Is there a complete gap above band 1 of a hexagonal lattice with plane group p6mm?

An atom in the infinite continuum has H = −∇² + V with

V = −1.5 [cos 2x + cos 2y + cos(2x − 2y)] − [cos(3x − 2y) + cos(3x − y) + cos(2x − 3y) + cos(2x + y) + cos(x − 3y) + cos(x + 2y)].

The coordinates are the phases bᵢ·r of the cell's reciprocal basis, so ∇² = ∂x² + ∂x∂y + ∂y², with energies in units of ħ²b₁²/2m. Reciprocal vectors G = (h, j) have integer entries, and |G|² = h² + hj + j². Bound Δ = min E₂(k) − max E₁(k), over the whole Brillouin zone of the primitive cell.

Bounds are rounded outwards (lower ones down, upper ones up), and squared distances are rounded up. Percentages and bounds on Δ come from the printed numbers, unless marked “before rounding” or “by slope”.

Term by term, V ≥ v = −(1.5×3 + 1×6) = −10.5.

Symmetry and time reversal leave 1/12 of the zone, a triangle with corners Γ = (0, 0), M = (1/2, 0) and K = (1/3, 1/3), where |k|² ≤ 1/3. Plane waves up to a cutoff give upper bounds. On the rest H(k) ≥ d(G) = (|G| − |k|max)² − 10.5. If every d exceeds −0.4, subtracting Σ V|G⟩⟨G|V/(d + 0.4) over them (Schur) gives a lower matrix, whose levels below −0.4 are lower bounds at every k. Where a coarse search puts the edges, the two matrices give:

G² up to | waves | least d | E₁ at K | E₂ at Γ
3 | 13 | (√4 − 0.577)² − 10.5 ≈ −8.5 | ≤ −1.12, no lower bound | ≤ −0.07, no lower bound
4 | 19 | (√7 − 0.577)² − 10.5 ≈ −6.2 | ≤ −1.81, no lower bound | ≤ −0.57, no lower bound
13 | 55 | (√16 − 0.577)² − 10.5 ≈ 1.2 | [−4.94, −3.36] | [−0.6372, −0.6290]
27 | 97 | (√28 − 0.577)² − 10.5 ≈ 11.7 | [−3.636, −3.579] | [−0.63159, −0.63086]
49 | 187 | (√52 − 0.577)² − 10.5 ≈ 33.5 | [−3.60704, −3.60662] | [−0.63122, −0.63121]

With 187 waves, the symmetry points and corners show that Δ ≤ −0.63 + 3.61 = 2.98:

k | levels for V = 0 | E₁ | E₂
Γ | 0, 1 (×6) | [−3.61, −3.60] | [−0.64, −0.63]
M | 1/4 (×2) | [−3.61, −3.60] | [−0.54, −0.53]
K | 1/3 (×3) | [−3.61, −3.60] | [−0.48, −0.47]

In between, use that H(k) − |k|² is affine in k. Cut the domain into six cells and freeze the lowest state of each centre. Its energy is at least E₁ and convex in k, so the corners prove E₁ ≤ −3.57:

corners | top Ritz value there
Γ, (1/4, 0), (1/12, 1/12) | −3.59, −3.59, −3.60
(1/12, 1/12), (1/4, 0), (1/6, 1/6) | −3.59, −3.59, −3.59
(1/6, 1/6), (1/3, 1/12), K | −3.59, −3.59, −3.57
(1/4, 0), (1/3, 1/12), (1/6, 1/6) | −3.59, −3.59, −3.59
(1/4, 0), M, (1/3, 1/12) | −3.59, −3.59, −3.60
(1/3, 1/12), M, K | −3.59, −3.59, −3.57

For E₂, cut the domain afresh, and in each cell add to the lower matrix a large multiple of the projector on the centre's lowest state. That has rank one, so the least eigenvalue μ is still at most E₂. For any point c, μ − |k − c|² is concave in k, so its least value at the corners bounds the whole cell. With rounded entries this gives E₂ ≥ −0.65:

corners | μ there | c | squared distance to c | least difference
Γ, (1/8, 0), (1/24, 1/24) | −0.64, −0.63, −0.63 | (0.02, 0) | 0.01, 0.02, 0.01 | −0.65
(1/24, 1/24), (1/8, 0), (1/12, 1/12) | −0.63, −0.63, −0.62 | (0.08, 0.02) | 0.01, 0.01, 0.01 | −0.64
(1/12, 1/12), (1/4, 0), (1/6, 1/6) | −0.62, −0.60, −0.59 | (0.09, 0.08) | 0.01, 0.02, 0.03 | −0.63
(1/8, 0), (1/4, 0), (1/12, 1/12) | −0.63, −0.60, −0.62 | (1/8, 0) | 0, 0.02, 0.01 | −0.63
(1/6, 1/6), M, K | −0.59, −0.54, −0.48 | (0.23, 0.13) | 0.01, 0.06, 0.08 | −0.60
(1/4, 0), M, (1/6, 1/6) | −0.60, −0.54, −0.59 | (0.23, 0.04) | 0.01, 0.07, 0.02 | −0.61

Conversely, E₁ ≥ −3.60704 at M and E₂ ≤ −0.63121 at Γ, so Δ ≤ 2.97583. The slack is the distance to that, as a share of its size. Now bisect the worst cell repeatedly, each half keeping its parent's bound if that is better. Here the corner values and distances aren't rounded. For comparison, the last column uses only that √(E + 10.5) has slope at most 1 in k, with at least as many cells.

cells | max E₁ ≤ | min E₂ ≥ | Δ ≥ | slack | time | Δ ≥, by slope
1 + 1 | −3.48 | −0.66 | 2.82 | 5.2% | 36 ms | −0.97
6 + 6 | −3.578 | −0.632 | 2.946 | 1.0% | 0.3 s | 1.14
24 + 24 | −3.5997 | −0.6313 | 2.9684 | 0.25% | 1.1 s | 2.08
100 + 24 | −3.6049 | −0.6313 | 2.9736 | 0.075% | 1.8 s | 2.56
400 + 24 | −3.60627 | −0.63122 | 2.97505 | 0.026% | 4.5 s | 2.79

So 2.97505 ≤ Δ ≤ 2.97583, and the gap is complete. Before rounding, the cutoff's uncertainty in the two levels behind the upper bound makes up 49% of this interval. Discarding the cells whose bounds rule them out puts the minimum within 0.0023 of Γ, up to symmetry.

The same proof at other depths gives:

V scaled by | max E₁ | min E₂ | Δ
0.25 | [0.13, 0.14] | [0.18, 0.19] | [0.04, 0.06]
0.5 | [−0.71, −0.70] | [−0.04, −0.03] | [0.66, 0.68]
0.75 | [−2.05, −2.03] | [−0.33, −0.32] | [1.70, 1.73]
1 | [−3.60704, −3.60627] | [−0.63122, −0.63121] | [2.97505, 2.97583]